Weighted clusters for a Kitaev–Heisenberg-type model on the hyperoctagon lattice, K = (−1, −1, −1, −1), J = −0.2

Spins 1/2 with Pauli matrices σ = (X, Y, Z) sit on the infinite hyperoctagon lattice (the cubic three-coordinated net (10,3)-a). Its 3D cell has twelve sites (A1 to A8, B1 to B4), and B3(−1,1,0) is B3 shifted by (−1,1,0) cells. Each cell's 18 bonds form four symmetry classes:
class 1, K₁ = −1: x-bonds A1–B1, A2–B2, A4–B4, A8–B3(−1,1,0); z-bonds A3–B1, A5–B3, A6–B2, A7–B4 (making three-site paths)
class 2, K₂ = −1: y-bonds A1–A2, A3–A7(0,−1,1), A4–A8, A5–A6(0,−1,1) (making dimers)
class 3, K₃ = −1: x-bonds A3–A5(0,1,0), A6–A7(1,−1,0); z-bonds A1–A8(0,−1,0), A2–A4 (making dimers)
class 4, K₄ = −1: y-bonds B1–B3, B2–B4(1,0,0) (making dimers)
H = Σ K σᵞᵢσᵞⱼ + J Σ σᵢ·σⱼ counts each bond once, with J = −0.2. Here γ is the bond's own axis. Bound the ground-state energy per site, e.

Bounds are rounded outwards (lower ones down, upper ones up). Unless stated otherwise, gaps and percentages come from the printed numbers.

Let k₁, k₂, k₃, k₄ be the means of ⟨σᵞσᵞ⟩ over each class and c₁, c₂, c₃, c₄ those of ⟨σ·σ⟩ over each class. Then e = −(2/3)k₁ − (1/3)k₂ − (1/3)k₃ − (1/6)k₄ − (2/15)c₁ − (1/15)c₂ − (1/15)c₃ − (1/30)c₄. A symmetry that permutes the bonds' axes permutes X, Y and Z with them, by a rotation that includes time reversal if the permutation is odd. One bond is diagonal in Bell states, with levels 1.6, 0.8, −1.2, −1.2. Term by term, e ≥ −(3/2) × 1.2 = −1.8000.

Any state bounds e from above. These repeat a unit along the given cell vectors, perhaps with commuting or disjoint gates on top, so that interval arithmetic can evaluate them on the infinite lattice.
optimized unit | repeated by | e ≤
twelve unentangled spins | (1,0,0) (0,1,0) (0,0,1) | −0.8 + 10⁻⁶
twelve spins with 18 commuting gates exp(−iθSᶻSᶻ), one a bond, in local axes | (1,0,0) (0,1,0) (0,0,1) | −0.9661
one 14-site and one 10-site cluster | (1,0,0) (0,2,0) (0,1,−1) | −0.9385
two 12-site clusters joined by six 4-site gates | (1,1,−2) (1,0,0) (0,1,0) | −0.9760

For Anderson's cluster bound, spread one cell's total couplings, −8 for k₁, −4 for k₂, −4 for k₃, −2 for k₄, −1.6 for c₁, −0.8 for c₂, −0.8 for c₃ and −0.4 for c₄, over the matching terms in a cluster, to make an operator W. Averaged over its symmetry copies, ⟨W⟩ = 12e in the ground state, so e ≥ λ/12 for its lowest eigenvalue λ. The weights can be tuned, and other terms added with weights that cancel over equivalent places, since neither changes that average. These are five of 35 clusters tried with tuned weights, each the best trade-off of bound and simplicity in its size range, except IV, picked as a weaker contrast:
I, a class-1 bond with its four neighbours and one further site: A1, B1, A2, A3, A8(0,−1,0), B3, A5
II, A1 with its three neighbours and five further sites: A1, A2, A8(0,−1,0), B1, A3, A4(0,−1,0), A4, B2, B3
III, A1 with its three neighbours and seven further sites: A1, A2, A8(0,−1,0), B1, A3, A4(0,−1,0), A4, B2, B3(−1,0,0), B3, A8(1,−1,0)
IV, B1 with two of its three neighbours and eight further sites: B1, A1, A3, A2, A7(0,−1,1), A5(0,1,0), A8(0,−1,0), B2, B4(0,−1,1), B4(1,0,0), B2(−1,−1,1)
V, a decagon with two of its ten neighbours: A1, A2, B2, A6, A5(0,1,−1), A3(0,0,−1), A7(0,−1,0), B4(0,−1,0), A4(0,−1,0), A8(0,−1,0), B4(1,0,0), B2(−1,−1,0)

The table has certified lower bounds on e, with the number of free weights in brackets. The gap is from a row's best bound to the best trial state's energy, relative to that energy's magnitude, 0.9760.
cluster | sites | bonds by class | equal weights | tuned weights | added pair terms | gap | seconds
I | 7 | 3+1+1+1 | −1.2461 | −1.0905 (4) | −1.0763 (17) | 10% | 0.2
II | 9 | 3+2+2+1 | −1.1374 | −1.0687 (8) | −1.0506 (36) | 7.6% | 2
III | 11 | 5+2+2+1 | −1.1193 | −1.0503 (12) | −1.0271 (57) | 5.2% | 14
IV | 11 | 4+2+2+2 | −1.1536 | −1.1288 (2) | −1.1023 (14) | 13% | 4
V | 12 | 4+4+2+2 | −1.1509 | none free | none free | 18% | 0.8
On III, tuned weights close 48% of the gap from −1.1193 and added pair terms 16%. The 11 sites of III beat the 12 of V by 0.1238.

Number the sites of II from 1 to 9. Each row's terms share its weight evenly.
for | terms | equal weight | mean in a ground state of that W | tuned weight
k₁ | 1–4 | −8/3 | 0.455 | −5
k₁ | 2–8 | −8/3 | 0.765 | −1.2
k₁ | 4–5 | −8/3 | 0.725 | −1.8
k₂ | 1–2 | −2 | 0.322 | −3.5
k₂ | 3–6 | −2 | 0.795 | −0.5
k₃ | 1–3 | −2 | 0.548 | −2.7
k₃ | 2–7 | −2 | 0.534 | −1.3
k₄ | 4–9 | −2 | 0.484 | −2
c₁ | 1–4 | −8/15 | 0.807 | −0.6
c₁ | 2–8 | −8/15 | 0.915 | −0.4
c₁ | 4–5 | −8/15 | 0.921 | −0.6
c₂ | 1–2 | −0.4 | 0.701 | −0.8
c₂ | 3–6 | −0.4 | 0.984 | 0
c₃ | 1–3 | −0.4 | 0.744 | −0.6
c₃ | 2–7 | −0.4 | 0.919 | −0.2
c₄ | 4–9 | −0.4 | 0.867 | −0.4
Equal weights let k₁ be 0.455 on 1–4 but 0.765 on the equivalent 2–8. Tuning gives these two terms the weights −5.0 and −1.2, and both means become 0.543 in a mixture of the tuned W's lowest states. With these rounded weights, interval Cholesky factorization proves W ≥ −12.8260, so e ≥ −1.0689. The table's −1.0687 comes from a separate certificate, with the weights tuned to seven decimals.

That optimum still tells apart operators that the lattice makes equivalent. Added terms equalize the sets (a), (b) and (c) in turn, each the best of up to four tried, using three of the 28 further free weights.
set | added terms | mean just before its turn | weight
(a) | X₁X₅ | 0.093 | −0.18
(a) | Z₁Z₅ | 0.456 | 0.18
(b) | Z₁Z₂ | 0.233 | −0.1
(b) | Z₃Z₆ | 0.610 | 0.1
(c) | Y₃Y₄ | 0.191 | 0.07
(c) | Y₇Y₈ | −0.210 | −0.07
The 16 earlier weights are now −4.62, −1.48, −1.9, −3.67, −0.33, −2.62, −1.38, −2, −0.7, −0.37, −0.53, −0.55, −0.25, −0.55, −0.25, −0.4. With this rounding, W ≥ −12.7499, so e ≥ −1.0625, a gain of 0.0064. With unrounded weights, the three steps bring 51%, 24% and 25% of the gain. The table's −1.0506 comes from a separate certificate, with all 36 free weights tuned to seven decimals.

The best lower bound is the table's entry for III with added pair terms, whose certificate isn't printed. So −1.0271 ≤ e ≤ −0.9760, which is 0.1760 to 0.2271 below the unentangled state's −0.8. Diagonalizing 12 sites with periods (1,0,0) (0,1,0) (0,0,1) gives an uncertified −1.0288, which the lower bound rules out for the infinite lattice.
uncertified mean | optimum of cluster III | best trial state | difference × coefficient in e
k₁ | 0.5419 | 0.5574 | −0.0103
k₂ | 0.5062 | 0.3422 | 0.0547
k₃ | 0.5278 | 0.5491 | −0.0071
k₄ | 0.5393 | 0.3330 | 0.0344
c₁ | 0.7754 | 0.8266 | −0.0068
c₂ | 0.7496 | 0.8672 | −0.0078
c₃ | 0.7577 | 0.8241 | −0.0044
c₄ | 0.8214 | 0.8660 | −0.0015
The last column adds up to 0.0512, which differs from cluster III's gap of 0.0511 owing to rounding.

Retuning cluster III, without added terms, at other values of J gives these bounds, beside some of its uncertified means:
J | e ≥ | c₁ | c₂ | c₃ | c₄
−0.8 | −1.8466 | 0.93 | 0.94 | 0.94 | 0.92
−0.6 | −1.5702 | 0.90 | 0.92 | 0.91 | 0.90
−0.4 | −1.3028 | 0.86 | 0.88 | 0.88 | 0.87
0 | −0.8223 | 0.55 | 0.57 | 0.55 | 0.57
0.2 | −0.7300 | 0.22 | 0.15 | 0.18 | 0.27
0.6 | −0.8190 | −0.75 | −0.34 | −0.59 | −0.55
Used as a trial state at another J, the original ground state has energy e + ((2/3)c₁ + (1/3)c₂ + (1/3)c₃ + (1/6)c₄)(J + 0.2), which can't be below that row's bound. Since e ≤ −0.9760, J = 0 gives (2/3)c₁ + (1/3)c₂ + (1/3)c₃ + (1/6)c₄ ≥ (−0.8223 + 0.9760)/0.2 ≥ 0.768 and J = −0.8 gives (2/3)c₁ + (1/3)c₂ + (1/3)c₃ + (1/6)c₄ ≤ (−1.8466 + 0.9760)/(−0.6) ≤ 1.451.